The Ising ferromagnet in a field on a three-dimensional net with coordination 6 and 7, from its Lee–Yang zeros

The infinite net has sites A, B and C in each cell (r₁,r₂,r₃). The bonds are A–B, A–B(−1,0,0), A–B(0,0,−1), A–B(−1,0,−1), A–C, A–C(1,0,0), A–C(0,0,−1), B–C(0,1,0), B–C(1,1,0), B–C(0,1,−1) and their translates, where a bare letter means cell 0. Relative to all spins up, each bond of unlike spins has weight u = e^(−2βJ) = 2/3, and each down spin z = e^(−2βh) = 1/4. Bound p = lim (ln Z)/N per site.

Bounds are rounded outwards (lower ones down, upper ones up), and the table's gaps come from the printed numbers.

By Lee and Yang all zeros lie at z = e^(iθ), so p is the mean of g(x) = ½ ln(9/16 + (1/4)x) over x = 2 − 2cos θ in [0, 4], and g's derivatives alternate in sign. The cluster expansion p = Σ bₖzᵏ gives cₖ = ⟨cos kθ⟩ = −k bₖ, and then ⟨x⟩ = 2 − 2c₁, ⟨x²⟩ = 6 − 8c₁ + 2c₂, and so on.

A cell has one site of coordination 6 and two sites of coordination 7, ten bonds, no triangles and 15 four-rings. Expanding the density of down spins on Weitz's tree of self-avoiding walks gives, per cell of three sites:
3b₁ = u⁶ + 2u⁷, so c₁ = −448/6561
3b₂ = 6u¹¹ + (7/2)u¹² − 6u¹³ − 5u¹⁴, so c₂ ≈ −0.03226
3b₃ = 6u¹⁵ + 39u¹⁶ − 6u¹⁷ − (251/3)u¹⁸ − 20u¹⁹ + 45u²⁰ + (62/3)u²¹, so c₃ ≈ −0.01903
3b₄ = 3u¹⁸ + 12u¹⁹ + 110u²⁰ + 190u²¹ − 375u²² − 750u²³ + (1287/4)u²⁴ + 894u²⁵ + 44u²⁶ − 346u²⁷ − (209/2)u²⁸, so c₄ ≈ −0.01337
3b₅ = u²⁰ + 6u²² + 118u²³ + 251u²⁴ + 930u²⁵ − 39u²⁶ − 5664u²⁷ − 3870u²⁸ + 9954u²⁹ + (47526/5)u³⁰ − 6664u³¹ − 8554u³² + 736u³³ + 2700u³⁴ + (2952/5)u³⁵, so c₅ ≈ −0.009985
3b₆ = 2u²⁴ + 24u²⁵ + 115u²⁶ + 392u²⁷ + 1476u²⁸ + 2488u²⁹ + 3278u³⁰ − 17696u³¹ − (108971/2)u³² + 21392u³³ + 152836u³⁴ + 31478u³⁵ − (1116461/6)u³⁶ − 92566u³⁷ + 101973u³⁸ + 75764u³⁹ − (31077/2)u⁴⁰ − 21276u⁴¹ − (10739/3)u⁴², so c₆ ≈ −0.007870

For k = 0, 1, …, the moments mₖ = ⟨xᵏ⟩ begin 1, 14018/6561, then about 6.48174, 21.6994, 76.1190, 274.402. The means of (4 − x)xᵏ begin 12226/6561, then about 2.06451, 4.22753, 10.6788, 30.0737. These means, and the rules and series below, use the unrounded cₖ.

A Gauss, Radau or Lobatto rule replaces the spectrum by a few weighted nodes with the same moments up to order K, fixing none, one or both ends of x's range as nodes. The others are the roots of a polynomial that is orthogonal under the weight which vanishes at those ends. The rule integrates a Hermite interpolant of g, whose remainder has one sign, so rules with a node at 0 give lower bounds and the others upper bounds.
K = 1: Lobatto gives 0.4659 g(0) + 0.5341 g(4) ≈ −0.134 + 0.119, so p ≥ −0.015.
   Gauss gives g(2.137), so p ≤ 0.047.
K = 2: Radau gives 0.2957 g(0) + 0.7043 g(3.034) ≈ −0.0851 + 0.0980, so p ≥ 0.012.
   Radau gives 0.64432 g(1.1079) + 0.35568 g(4) ≈ −0.056 + 0.079, so p ≤ 0.023.
K = 3: Lobatto gives 0.2138 g(0) + 0.51642 g(2.0477) + 0.2698 g(4) ≈ −0.0615 + 0.0185 + 0.0602, so p ≥ 0.0172.
   Gauss, from the roots of x² − 4.095696x + 2.268974, gives 0.468026 g(0.660510) + 0.53197 g(3.4352) ≈ −0.074408 + 0.093513, so p ≤ 0.0192.
K = 4: Radau, from the roots of x² − 5.0544x + 5.1774, gives 0.16613 g(0) + 0.40366 g(1.4275) + 0.4302 g(3.627) ≈ −0.04779 − 0.01697 + 0.08276, so p ≥ 0.01800.
   Radau, from the roots of x² − 3.08987x + 1.15462, gives 0.364234 g(0.43489) + 0.419995 g(2.6550) + 0.215771 g(4) ≈ −0.07260 + 0.04283 + 0.04815, so p ≤ 0.01838.

Gaps are relative to the last row's midpoint, p ≈ 0.0182.
K | p ≥ | p ≤ | gap/p
5 | 0.018153 | 0.018232 | 0.43%
6 | 0.018184 | 0.018202 | 0.099%
7 | 0.0181912 | 0.0181949 | 0.020%
These rules and 7 exact moments took 2 s. Up to K = 1 the lower rules don't beat the trivial p ≥ 0. The cluster expansion begins with about 0.01707 + 0.001008 + 9.911×10⁻⁵ + 1.306×10⁻⁵ ≈ 0.01819. Over a range of z, until the bounds grow wide, K = 7 gives:
z | p ≥ | p ≤
1/10 | 0.006996 | 0.006997
1/4 | 0.018191 | 0.018195
1/2 | 0.03881 | 0.03971

The magnetization is M = ⟨(15/16)/(9/16 + (1/4)x)⟩. That function's derivatives have the opposite signs, so the K = 7 rules swap sides and give 0.961074 ≤ M ≤ 0.961133. Using only |cₖ| ≤ 1 beyond order 7 would leave a gap of 4.9×10⁻⁶ in p, 1.3 times the one in the row K = 7.